A bound from hypervirial identities for a linear-plus-cubic potential in five dimensions

(a) A particle in five dimensions has H = −∇² + V with V = 9r³ − 2r (ħ²/2m = 1). E₀ is its lowest energy with angular momentum ℓ = 1. Bound E₀ from below using only the relations between the moments of an eigenstate.
(b) As in (a), with ℓ = 2.
(c) As in (a), with ℓ = 3.

Bounds are rounded outwards (lower ones down, upper ones up). Gaps and percentages come from the rounded numbers as printed.

(a) Writing ψ = rYf(r), with Y a spherical harmonic, makes f a radial function in 7 dimensions, with ∇²f = f″ + 6f′/r and weight r⁶.

In an eigenstate the commutator of H with rⁿ⁺¹ d/dr averages to zero. Eliminating f′² by the equation of motion leaves E⟨rⁿ⟩ = ⟨rⁿV + rⁿ⁺¹V′/(2n + 2)⟩ − (n(n − 5)(n + 5)/(4(n + 1)))⟨rⁿ⁻²⟩. A combination of these reads E⟨w⟩ = ⟨wU⟩, and if its weight w(r) is positive then E ≥ inf U.

Here
  n = 1: E⟨r⟩ = ⟨63r⁴/4 − 5r²/2 + 3/r⟩
The weight w = r gives wU = 63r⁴/4 − 5r²/2 + 3/r, and
  r²(U − 29/3) = 63r⁵/4 − 5r³/2 − 29r²/3 + 3 = (r − 2/3)²(63r³/4 + 21r² + 37r/2 + 8/3) + 3(r − 7/9)² ≥ 0
so E₀ ≥ 29/3 > 9.66.

Upper bound. The mean energy of any trial state is at least E₀. The state f = e^(−a²r²/2) has ⟨rⁿ⁺²⟩/⟨rⁿ⟩ = (n + 7)/(2a²) and ⟨r⟩ = 16/(5√π·a), and kinetic energy 7a²/2. So ⟨H⟩ = 7a²/2 + 576/(5√π·a³) − 32/(5√π·a), which has a minimum near a = 1.92, and a = 15/8 gives E₀ ≤ 1575/128 + 32768/(1875√π) − 256/(75√π) < 20.24.

So 9.66 ≤ E₀ ≤ 20.24, a gap of 52% of the height above the bottom of the well (20.5). Numerically (uncertified) E₀ ≈ 20.153. On the same scale the lower bound misses it by 51%, and the upper by 0.42%.

(b) Writing ψ = r²Yf(r), with Y a spherical harmonic, makes f a radial function in 9 dimensions, with ∇²f = f″ + 8f′/r and weight r⁸.

Eliminating f′² by the equation of motion leaves E⟨rⁿ⟩ = ⟨rⁿV + rⁿ⁺¹V′/(2n + 2)⟩ − (n(n − 7)(n + 7)/(4(n + 1)))⟨rⁿ⁻²⟩.

Here
  n = 1: E⟨r⟩ = ⟨63r⁴/4 − 5r²/2 + 6/r⟩
The weight w = r gives wU = 63r⁴/4 − 5r²/2 + 6/r, and
  r²(U − 15) = 63r⁵/4 − 5r³/2 − 15r² + 6 = r(r − 3/4)²(63r²/4 + 189r/8 + 1541/64) + (501/64)(r − 7/8)² + 159r/1024 + 27/4096 ≥ 0
so E₀ ≥ 15.

Upper bound. The state f = e^(−a²r²/2) has ⟨rⁿ⁺²⟩/⟨rⁿ⟩ = (n + 9)/(2a²) and ⟨r⟩ = 128/(35√π·a), and kinetic energy 9a²/2. So ⟨H⟩ = 9a²/2 + 1152/(7√π·a³) − 256/(35√π·a), which has a minimum near a = 1.96, and a = 2 gives E₀ ≤ 18 + 144/(7√π) − 128/(35√π) = 18 + 592/(35√π) < 27.55.

So 15.00 ≤ E₀ ≤ 27.55, a gap of 45% of the height above the bottom of the well (27.8). Numerically (uncertified) E₀ ≈ 27.458. On the same scale the lower bound misses it by 45%, and the upper by 0.33%.

(c) Writing ψ = r³Yf(r), with Y a spherical harmonic, makes f a radial function in 11 dimensions, with ∇²f = f″ + 10f′/r and weight r¹⁰.

Eliminating f′² by the equation of motion leaves E⟨rⁿ⟩ = ⟨rⁿV + rⁿ⁺¹V′/(2n + 2)⟩ − (n(n − 9)(n + 9)/(4(n + 1)))⟨rⁿ⁻²⟩.

Here
  n = 0: E = ⟨45r³/2 − 3r⟩
  n = 1: E⟨r⟩ = ⟨63r⁴/4 − 5r²/2 + 10/r⟩
The weight w = r + 1/6 gives wU = 63r⁴/4 + 15r³/4 − 5r²/2 − r/2 + 10/r, and
  r(6r + 1)(U − 19) = 189r⁵/2 + 45r⁴/2 − 15r³ − 117r² − 19r + 60 = (r − 4/5)²(189r³/2 + 1737r²/10 + 5061r/25 + 375/4) + 993r²/500 + 899r/625 ≥ 0
so E₀ ≥ 19.

Add
  n = 2: E⟨r²⟩ = ⟨27r⁵/2 − 7r³/3 + 77/6⟩
The weight w = r² gives wU = 27r⁵/2 − 7r³/3 + 77/6, and
  r²(U − 23) = 27r⁵/2 − 7r³/3 − 23r² + 77/6 = (r − 11/12)²(27r³/2 + 99r²/4 + 3043r/96 + 4087/288) + (1/8)(r − 5/2)² + 31r/4608 + 5297/41472 ≥ 0
so E₀ ≥ 23.

Upper bound. The state f = e^(−a²r²/2) has ⟨rⁿ⁺²⟩/⟨rⁿ⟩ = (n + 11)/(2a²) and ⟨r⟩ = 256/(63√π·a), and kinetic energy 11a²/2. So ⟨H⟩ = 11a²/2 + 1536/(7√π·a³) − 512/(63√π·a), which has a minimum near a = 2.00, and a = 2 gives E₀ ≤ 22 + 192/(7√π) − 256/(63√π) = 22 + 1472/(63√π) < 35.183.

So 23.000 ≤ E₀ ≤ 35.183, a gap of 34% of the height above the bottom of the well (35.5). Numerically (uncertified) E₀ ≈ 35.1253. On the same scale the lower bounds 19.000 and 23.000 miss it by 45% and 34%, and the upper by 0.16%.